10 repelling beads joined by 13 springs

Classical beads a to j move in three dimensions. Each of the springs ab, aj, bc, bi, bj, cd, de, di, ef, eg, eh, fg, hi has the energy r²/2, and each of the 45 pairs of beads adds 1/r, r being their distance. Springs can cross. Enclose the lowest energy E₀.

Bounds are rounded outwards (lower ones down, upper ones up), the best c down, and energies in other dimensions up. Unless stated otherwise, gaps come from the printed bounds.

For any w > 0, 1/r ≥ m(w) − wr²/2 with m = (3/2)w^(1/3), and equality at w = 1/r³. Giving each pair a weight w leaves Σ m(w) plus a quadratic form in the positions, with the matrix Ω = L − L(w), where L is the springs' graph Laplacian and L(w) that of the weights. So Ω ⪰ 0 proves E₀ ≥ Σ m(w).

Equal weights. The degrees are 2, 4, 2, 3, 4, 2, 2, 2, 3, 2, and det(λ − L) = λ(λ − 1)(λ − 3)³(λ − 5)(λ⁴ − 11λ³ + 37λ² − 41λ + 10). Its lowest nonzero root, 0.3358, must cover the eigenvalue 10w of L(w), so w = 0.03358 and E₀ ≥ 21.77.

Paths. There are 13, 14, 10, 4, 4 pairs at graph distances D = 1, 2, 3, 4, 5. Try w = c/D³. By Cauchy–Schwarz a pair's r² is at most D times the sum of r² along a shortest path, so it loads each spring there by c/D², shared equally among such paths. The loads, divided by c, are
bi de: 1 + 4/4 + 4/9 + (8/3)/16 + (8/3)/25 = 2.7178
cd hi: 1 + 2/4 + 4/9 + (4/3)/16 + (4/3)/25 = 2.0811
bc eh: 1 + 3/4 + (5/3)/9 + (4/3)/16 + (4/3)/25 = 2.0719
di: 1 + 2/4 + (8/3)/9 + (4/3)/16 + (4/3)/25 = 1.933
ab bj ef eg: 1 + 2/4 + 2/9 + 1/16 + 2/25 = 1.8647
aj fg: 1
Loads up to 1 keep Ω ⪰ 0, so c ≈ 0.3679. The unrounded c gives m ≈ 1.0749, 0.5374, 0.3583, 0.2687, 0.2150 and E₀ ≥ 27.01. Testing Ω directly allows c = 0.478, for 29.47.

Free weights. E is convex in the Gram matrix of the beads, so its minimum in 9 dimensions is easy to find, and its unrounded distances give the best w, here rounded down.
pairs | D | r | w | m | r in 3D
ab bj ef eg | 1 | 1.240 | 0.523 | 1.2085 | 1.24
aj fg | 1 | 0.956 | 1.14 | 1.5670 | 0.96
bc eh | 1 | 1.301 | 0.453 | 1.1520 | 1.30
bi de | 1 | 1.538 | 0.274 | 0.9743 | 1.54
cd hi | 1 | 1.315 | 0.439 | 1.1400 | 1.32
di | 1 | 1.202 | 0.576 | 1.2481 | 1.20
ac cj fh gh | 2 | 2.365 | 0.0756 | 0.6343 | 2.36
ai df dg ij | 2 | 2.659 | 0.0531 | 0.5638 | 2.66
bd ei | 2 | 2.215 | 0.092 | 0.6772 | 2.21
bh ce | 2 | 2.853 | 0.043 | 0.5255 | 2.85
ci dh | 2 | 1.509 | 0.29 | 0.9929 | 1.51
ad dj fi gi | 3 | 3.390 | 0.0256 | 0.4421 | 3.39
ah cf cg hj | 3 | 3.941 | 0.0163 | 0.3803 | 3.94
be | 3 | 3.619 | 0.0211 | 0.4145 | 3.62
ch | 3 | 2.563 | 0.0593 | 0.5849 | 2.56
ae bf bg ej | 4 | 4.780 | 0.00915 | 0.3137 | 4.78
af ag fj gj | 5 | 5.935 | 0.00478 | 0.2527 | 5.90–5.97
Ω has the diagonal 0.148, 2.053, 0.532, 1.172, 2.053, 0.148, 0.148, 0.532, 1.172, 0.148, and exact elimination finds only the positive pivots 0.148, 0.512, 0.314, 0.402, 1.00, 0.005, 0.003, 0.04, 0.003. So E₀ ≥ 31.486. Weights of 14 digits (0.01 s) give 31.505986, and with the best of 150 descents in 3D,
31.505986 ≤ E₀ ≤ 31.506029.

Relative to the upper bound, the gap is 31% with equal weights, 14% with paths, 6.5% with the best c and 0.00014% with free weights. The relaxed optimum spans 4 dimensions (numerically), with Σx² = 43.1, 2.26, 0.457, 0.457 along its principal axes. The trial has Σx² = 43.1, 2.26, 0.915. Of the gap, from unrounded values, under 0.1% is the quadratic form Ω, and the tangents lose over 99.9%, led by the row of af (over 99.9%). The best energies found in 1D (33.7242) and in 2D (31.5248) obey the same bound.